Bounds on the pair-binding energy of a pentagonal prism in the attractive Hubbard model

The 10 sites have one orbital each, and the 15 bonds are 1–2–3–4–5, 6–7–8–9–10, 1–5, 1–6, 2–7, 3–8, 4–9, 5–10 and 6–10. The Hamiltonian is H = −t Σ hᵢⱼ + U Σ nᵢ↑nᵢ↓, where hᵢⱼ = Σσ (c†ᵢσ cⱼσ + h.c.) hops along a bond. Here t = 1 and U = −6, so energies are in units of t.

E(N) is the lowest energy of this finite lattice model with N electrons and any spin. We bound Δ = E(10) + E(8) − 2E(9).

Bounds are rounded outwards (lower ones down, upper ones up). Differences and percentages come from the printed numbers.

The one-electron levels are −3, −1.618 (twice), −1, 0.382 (twice), 0.618 (twice) and 2.618 (twice), so nine free electrons leave an open shell, with one in the two orbitals at 0.382.

energy | N = 8 | N = 9 | N = 10 | second difference
free electrons | −14.472 | −14.090 | −13.708 | 0.000
least interaction energy | −24 | −24 | −30 | −6
best determinant found (upper bounds) | −27.822 | −29.368 | −34.050 | −3.136
Lanczos vector (upper bounds) | −29.237 | −30.831 | −35.373 | −2.948

The Lanczos vectors have spins 0, 1/2 and 0. To prove Δ < 0, a lower bound on E(9) must exceed the mean of its neighbours' upper bounds, −32.305. For each N we minimize ⟨H⟩ over moments for which ⟨A†B⟩ is a positive semidefinite matrix and ⟨A†(Σnᵢ − N)⟩ = 0, averaging over the 20 permutations of the sites that preserve H, and verify the dual solution in interval arithmetic. For N = 9 every multiplet has a member with total Sᶻ = ½, so that is fixed too. Rung 0 draws A and B from 1, cᵢσ, nᵢ, nᵢ↑nᵢ↓, cᵢ↑cᵢ↓ and the spins Sᵢ, and each later rung adds a family, all together with adjoints, spin-rotated images and i ↔ j.

rung | added | most moments | seconds | E(8) ≥ | E(9) ≥ | E(10) ≥ | Δ ≥ | Δ ≤
0 | – | 53 | 0.2 | −38.473 | −38.091 | −43.709 | −20.520 | 11.572
1 | nᵢ↓cᵢ↑ on the 10 sites | 73 | 0.2 | −30.558 | −32.936 | −36.944 | −5.840 | 1.262
2 | c†ⱼ↓cᵢ↑cᵢ↓ on the 15 bonds | 172 | 0.5 | −30.453 | −32.733 | −36.777 | −5.568 | 0.856
3 | nᵢcⱼ↑ on the 15 bonds | 331 | 1.0 | −29.820 | −31.962 | −35.911 | −4.069 | −0.686
4 | c†ᵢσ cⱼσ′ and cᵢσ cⱼσ′ on the 15 bonds | 484 | 1.7 | −29.807 | −31.948 | −35.910 | −4.055 | −0.714
5 | c†ₖ↓cᵢ↑cᵢ↓ on the 20 pairs i, k two bonds apart | 771 | 4.9 | −29.664 | −31.834 | −35.796 | −3.798 | −0.942
6 | nᵢcₖ↑ on the 20 pairs i, k two bonds apart | 1033 | 11 | −29.591 | −31.733 | −35.749 | −3.678 | −1.144
7 | Sᶻᵢcⱼ↑ + S⁻ᵢcⱼ↓ on the 15 bonds | 1398 | 20 | −29.568 | −31.690 | −35.732 | −3.638 | −1.230

Rung 3 is the first to prove Δ < 0, so no chemical potential makes N = 9 the ground state. Moving one electron between two separate copies that hold 9 each lowers their total energy by 1.230 to 3.638. The last brackets on the three energies are 0.331, 0.859 and 0.359 wide, which makes that on Δ 2.408 wide, or 82% of the trial states' |Δ|.

Rung 7 gives these bounds when it is told less about the sector. With only the mean number fixed, it admits an equal mixture of 8 and 10 electrons, so no list of operators could prove Δ < 0.

rung 7 with | E(8) ≥ | E(9) ≥ | E(10) ≥ | Δ ≥ | Δ ≤
no condition on Sᶻ | −29.568 | −32.727 | −35.732 | −3.638 | 0.844
only ⟨Σnᵢ⟩ = N | −29.568 | −32.727 | −35.732 | −3.638 | 0.844

These are some of the last rung's uncertified moments, with the symmetry-averaged trial states' in brackets.

moment | N = 8 | N = 9 | N = 10
⟨n₁⟩ | 0.800 (0.800) | 0.900 (0.900) | 1.000 (1.000)
Σ⟨nᵢ↑nᵢ↓⟩ | 3.278 (3.287) | 3.499 (3.422) | 4.310 (4.328)

Around other electron numbers, rung 7 gives:

N | E(N) ≥ | E(N) ≤ | Δ ≥ | trial Δ | Δ ≤
5 | −18.115 | −17.650 | – | – | –
6 | −22.785 | −22.568 | 1.802 | 2.938 | 3.372
7 | −25.219 | −24.548 | −3.257 | −2.709 | −1.367
8 | −29.568 | −29.237 | 1.565 | 3.095 | 3.757
9 | −31.690 | −30.831 | −3.638 | −2.948 | −1.230
10 | −35.732 | −35.373 | 1.586 | 3.225 | 3.943
11 | −37.470 | −36.690 | −3.745 | −3.156 | −1.596
12 | −41.393 | −41.163 | 1.920 | 3.371 | 3.831
13 | −42.936 | −42.265 | – | – | –